Ising chain, with J₁, J₂, K, L and h

An infinite chain has spins σ = ±1. The energy is the sum over i of w = J₁σᵢ₋₁σᵢ + J₂σᵢ₋₂σᵢ + Kσᵢ₋₃σᵢ₋₂σᵢ₋₁σᵢ + Lσᵢ₋₃σᵢ₋₁σᵢ − hσᵢ. Bound the least energy per site, E₀, over all sequences, for (J₁, J₂, K, L, h) = (3, 2, −1, −2, 3) and (−8, 6, 2, 3, 3).

A sequence is a walk v → v′ on 8 states, the last three symbols, and w(x) is the cost of appending x. For any function u, u(v′) − u(v) telescopes, so E₀ ≥ min [w + u(v′) − u(v)] over all steps. Any cycle's mean cost is an upper bound, and the best u reaches the minimum mean cycle.

For (3, 2, −1, −2, 3), no step is cheaper than appending + to −−−, so E₀ ≥ −3 − 2 + 1 − 2 − 3 = −9. Howard's policy iteration chooses one step p from each state, at first the cheapest. It keeps the best cycle, reroutes the states that miss it, and solves u(v) = w − (cycle mean) + u(v′) along p. The next round takes the steps of least w + u(v′). The table gives each round's p, after rerouting, and its u.

v | w(+) | w(−) | p₁ | u₁ | p₂ | u₂ | p₃ | u₃
+++ | −1 | 1 | − | 4 | − | 4 | − | 13/3
++− | −1 | 1 | + | 0 | + | 0 | − | 0
+−+ | −3 | 3 | + | −2 | + | −2 | + | −4/3
+−− | −7 | 7 | + | −4 | + | −6 | + | −13/3
−++ | 5 | −5 | − | −2 | − | −2 | − | −5/3
−+− | −7 | 7 | + | −6 | + | −6 | + | −5
−−+ | −1 | 1 | + | 0 | − | −2 | − | −2/3
−−− | −9 | 9 | + | −6 | + | −8 | + | −19/3

Gaps are relative to the full range of the energy per site, from the minimum to the maximum mean cycle, 37/3.
Round 1: repeating (++−) gives E₀ ≤ −3. The worst step, −−+ → −+−, gives E₀ ≥ 1 − 6 = −5, a gap of 16%.
Round 2: repeating (++−) gives E₀ ≤ −3. The worst step, ++− → +−−, gives E₀ ≥ 1 − 6 = −5, a gap of 16%.
Round 3: repeating (−+−++−) gives E₀ ≤ −10/3. Take u = u₃. Then no excess Δ = w + u(v′) − u(v) + 10/3 is negative:

v | u | Δ(+) | Δ(−)
+++ | 13/3 | 7/3 | 0
++− | 0 | 1 | 0
+−+ | −4/3 | 0 | 8/3
+−− | −13/3 | 0 | 25/3
−++ | −5/3 | 43/3 | 0
−+− | −5 | 0 | 11
−−+ | −2/3 | 4/3 | 0
−−− | −19/3 | 0 | 37/3

Δ vanishes along −+− → +−+ → −++ → ++− → +−− → −−+ → −+−, which repeats (++−−+−), so E₀ = (K + 2L − J₁ − J₂)/3 = −10/3. No other cycle ties. A cheapest fault, …(++−−+−) ++−++−−+− (++−−+−)…, pays 1 on ++− → +−+. Now vary L alone. As E₀ is concave, certificates at the crossings and limits (not shown) prove the whole table.

a ground state | E₀ | range
(++−−−+−) | (7L − 1)/7 | L ≤ −39/7
(++−−+−) | (2L − 6)/3 | −39/7 ≤ L ≤ −3/2
(++−−) | −3 | −3/2 ≤ L ≤ 3/2
(++−+−−) | (−6 − 2L)/3 | 3/2 ≤ L ≤ 3
(+++−+−−) | −1 − L | L ≥ 3

For (−8, 6, 2, 3, 3), no step is cheaper than appending + to −−+, so E₀ ≥ −8 − 6 + 2 − 3 − 3 = −18.

v | w(+) | w(−) | p₁ | u₁ | p₂ | u₂ | p₃ | u₃
+++ | 0 | 0 | + | 0 | − | 4 | − | 0
++− | 6 | −6 | − | −36 | − | 0 | − | −36/5
+−+ | −16 | 16 | + | −26 | − | 10 | + | −58/5
+−− | −2 | 2 | + | −30 | + | 2 | + | −42/5
−++ | −10 | 10 | + | −10 | − | 14 | + | −14/5
−+− | 16 | −16 | − | −46 | − | −10 | − | −86/5
−−+ | −18 | 18 | + | −28 | + | 0 | + | −68/5
−−− | 0 | 0 | + | −28 | + | 4 | + | −32/5

Gaps are relative to the full range, 116/5.
Round 1: repeating (+) gives E₀ ≤ 0. The worst step, +++ → ++−, gives E₀ ≥ −36, a gap of 155%.
Round 2: repeating (−++−) gives E₀ ≤ −4. The worst step, −++ → +++, gives E₀ ≥ −10 + 4 − 14 = −20, a gap of 69%.
Round 3: repeating (−−+++) gives E₀ ≤ −36/5. Take u = u₃. Then no excess Δ = w + u(v′) − u(v) + 36/5 is negative:

v | u | Δ(+) | Δ(−)
+++ | 0 | 36/5 | 0
++− | −36/5 | 44/5 | 0
+−+ | −58/5 | 0 | 88/5
+−− | −42/5 | 0 | 56/5
−++ | −14/5 | 0 | 64/5
−+− | −86/5 | 144/5 | 0
−−+ | −68/5 | 0 | 108/5
−−− | −32/5 | 0 | 36/5

Δ vanishes along +−− → −−+ → −++ → +++ → ++− → +−−, which repeats (+++−−), so E₀ = (J₁ − 3J₂ + K − 3L − h)/5 = −36/5. No other cycle ties. A cheapest fault, …(+++−−) ++++−− (+++−−)…, pays 36/5 on +++ → +++. Now vary L alone.

a ground state | E₀ | range
(+) | L − 3 | L ≤ −3
(++−−−) | (3L − 21)/5 | −3 ≤ L ≤ −17/9
(+++−−−) | −16/3 | −17/9 ≤ L ≤ −1/9
(+++−−) | (−27 − 3L)/5 | −1/9 ≤ L ≤ 87/7
(+++−+−−) | (−3 − 7L)/7 | L ≥ 87/7